Smearing bounds for a quantum plasma of two species

Point charges Z fill space on a rigid background of charge density −3/(4πr_s³), with Coulomb forces, in Hartree units. We bound the ground-state energy per particle, ε, at r_s = 0.1, 0.3, 2 and 20.

Species | Fixed share | Z | Mass | Statistics
A | 0.4 | 3 | 1 | Fermi, one flavour
B | 0.6 | 4 | 2 | Bose

Bounds are rounded outwards (lower ones down, upper ones up) unless marked ≈, and each species' trial energy is rounded up. Gaps come from the printed numbers.

Following Lieb and Narnhofer, smear each charge over a radius R, with a share Q(y) of it within yR. By Newton's theorem that lowers the repulsion, and with the self-energies Z²α/R added the electrostatic energy is positive. Here α = (1 + ∫₀¹Q²/y² dy)/2. The background costs ZβR²/(2r_s³) more, with β = ∫₀¹y² dQ. The best R = r_s∛(Zα/β) bounds the potential energy by −cZ^(5/3)/r_s, where c = (3/2)∛(α²β).

(a) The density ∝ (1 + 4y³)(1 − y)/y² has Q = (10/7)y − (5/7)y² + (10/7)y⁴ − (8/7)y⁵, so Q²/y² = 100/49 − (100/49)y + (25/49)y² + (200/49)y³ − (260/49)y⁴ + (80/49)y⁵ + (100/49)y⁶ − (160/49)y⁷ + (64/49)y⁸. Then 2α = 1 + 100/49 − 50/49 + 25/147 + 50/49 − 52/49 + 40/147 + 100/343 − 20/49 + 64/441 = 7564/3087, and β = 10/21 − 5/14 + 20/21 − 40/49 = 25/98. So ∛(α/β) = 1.687 and c ≤ 1.0893.

(b) The density ∝ (1 + 5y³)(1 − y)/y² has Q = (4/3)y − (2/3)y² + (5/3)y⁴ − (4/3)y⁵, so Q²/y² = 16/9 − (16/9)y + (4/9)y² + (40/9)y³ − (52/9)y⁴ + (16/9)y⁵ + (25/9)y⁶ − (40/9)y⁷ + (16/9)y⁸. Then 2α = 1 + 16/9 − 8/9 + 4/27 + 10/9 − 52/45 + 8/27 + 25/63 − 5/9 + 16/81 = 6599/2835, and β = 4/9 − 1/3 + 10/9 − 20/21 = 17/63. So ∛(α/β) = 1.628 and c ≤ 1.0725.

(c) The density ∝ (1 + 5y²)(1 − y) has Q = (4/3)y³ − y⁴ + 4y⁵ − (10/3)y⁶, so Q²/y² = (16/9)y⁴ − (8/3)y⁵ + (35/3)y⁶ − (152/9)y⁷ + (68/3)y⁸ − (80/3)y⁹ + (100/9)y¹⁰. Then 2α = 1 + 16/45 − 4/9 + 5/3 − 19/9 + 68/27 − 8/3 + 100/99 = 1973/1485, and β = 4/5 − 2/3 + 20/7 − 5/2 = 103/210. So ∛(α/β) = 1.106 and c ≤ 0.9007.

The uniform ball has α = β = 3/5 and c = 9/10, the best of these. Here ⟨Z^(5/3)⟩ = 0.4 × 6.2403 + 0.6 × 10.079 = 8.5435, which one radius for all would raise to ∛(⟨Z²⟩²⟨Z⟩) = ∛(13.2² × 3.6) = 8.5602. Ideal Fermi seas bound the kinetic energy by (0.4 × 0.40539)/r_s² ≈ 0.16216/r_s². From above, fermions take the best of a Fermi sea and a polarized determinant of Gaussians on a bcc lattice while bosons take a Bogoliubov state or a bcc crystal of Gaussians. The species are either mixed but independent, or apart in neutral domains, and the table has each one's energy per particle.

r_s | 0.1 | 0.3 | 2 | 20
ε ≥, uniform balls of one radius | −60.83 | −23.88 | −3.812 | −0.3849
ε ≥, (a) | −76.85 | −29.22 | −4.613 | −0.4650
ε ≥, (b) | −75.42 | −28.75 | −4.541 | −0.4578
ε ≥, (c) | −60.74 | −23.85 | −3.808 | −0.3844
ε ≥, uniform balls with R ∝ ∛Z | −60.68 | −23.83 | −3.805 | −0.3841
A mixed | 15.57 (sea) | −3.82 (sea) | −1.406 (crystal) | −0.1770 (crystal)
B mixed | −29.64 (Bogoliubov) | −15.77 (crystal) | −3.330 (crystal) | −0.3750 (crystal)
ε ≤, mixed | −11.55 | −10.99 | −2.560 | −0.2958
A apart | 48.31 (sea) | −2.63 (sea) | −1.876 (crystal) | −0.2504 (crystal)
B apart | −33.72 (Bogoliubov) | −17.23 (crystal) | −3.763 (crystal) | −0.4278 (crystal)
ε ≤, apart | −0.90 | −11.39 | −3.008 | −0.3568
best gap/(0.9⟨Z^(5/3)⟩/r_s) | 64% | 49% | 21% | 7.1%